Ten spin-polarized electrons on Haldane's sphere at 2l = 26 with V₁ repulsion

N = 10 spin-polarized electrons share the 27 orbitals of one Landau level on a sphere, a finite shell with l = 13. That is one flux quantum below the value 2l = (5/2) N + 2 of the conjugate Read–Rezayi ν = 2/5 state. With n_m the number of pairs of angular momentum 2l − m (m odd), and Haldane's pseudopotentials V_m as coefficients,
H = n₁.
Bound the ground-state energy E.

After allowing for any numerical error, bounds are rounded outwards (lower ones down, upper ones up). Gaps come from the printed numbers.

The 13 numbers n_m ≥ 0 sum to 45. Spread evenly over the pair states they give 6.54, the mean energy of all 8,436,285 states. The occupations 100001111000000001111000001 of the L_z orbitals give E ≤ 2.79. An unrestricted determinant (0.2 s) gives E ≤ 2.05. The best vector in 165,821 occupation states (11 s) gives E ≤ 0.54. Gaps to the best upper bound are given as shares of the 6.00 gained below that mean.

Minimizing ⟨H⟩ over mean n_m, under conditions that every state obeys, bounds E from below. The rank-k density multipole has the square G_k = 10 + 2 Σ R_k(m) n_m ≥ 0, where the 6j symbol in R_k(m) = 27(−1)^m{13 13 26−m; 13 13 k} makes it a polynomial in x = (26 − m)(27 − m)/364 − 1: R₁ = x, R₂ = (1092 x² + 3 x − 364)/725.
The G_k with k ≤ 20 leave the bound at the trivial 0. So does the full linear program, which leaves a gap of 9.0%.

For cubic O, O†O + OO† has no three-body part, so it constrains the n_m too. Its positivity for O = a†a†a† (T1: 35 blocks up to 5×5, 60 ms) leaves the bound as it is. Adding O = a†a†a (T2: 39 blocks up to 13×13, 0.2 s) leaves the bound as it is. In all, 0.00 ≤ E ≤ 0.54. The lower bound doesn't even rule out a zero-energy state.

The mean n_m for m ≤ 19 at each optimum, and the structure factor from all the unrounded n_m (uncertified):
m | x | spread evenly | linear program | best trial
1 | 0.79 | 6.54 | 0 | 0.53
3 | 0.52 | 6.03 | 17.95 | 10.28
5 | 0.27 | 5.51 | 0 | 6.35
7 | 0.04 | 5.00 | 0 | 4.47
9 | −0.16 | 4.49 | 5.82 | 4.43
11 | −0.34 | 3.97 | 6.00 | 4.34
13 | −0.50 | 3.46 | 2.31 | 3.90
15 | −0.64 | 2.95 | 5.98 | 3.25
17 | −0.75 | 2.44 | 0 | 2.59
19 | −0.85 | 1.92 | 3.32 | 2.01
G_k/10 for k = 1, …, 12, linear program: 0, 0.83, 0, 0, 0.28, 2.46, 2.19, 1.66, 0.19, 0, 0, 0.
Best trial: 0.02, 0.06, 0.23, 0.61, 1.21, 1.56, 1.38, 1.05, 0.78, 0.60, 0.49, 0.45.

With the same H and other fluxes:
2l | E ≥ | E ≤
24 | 0.27 | 1.31
25 | 0.00 | 0.92
26 | 0.00 | 0.54
27 | 0.00 | 0.01
The cusp E(25) + E(27) − 2E(26) lies between −1.08 and 0.93, which leaves its sign open.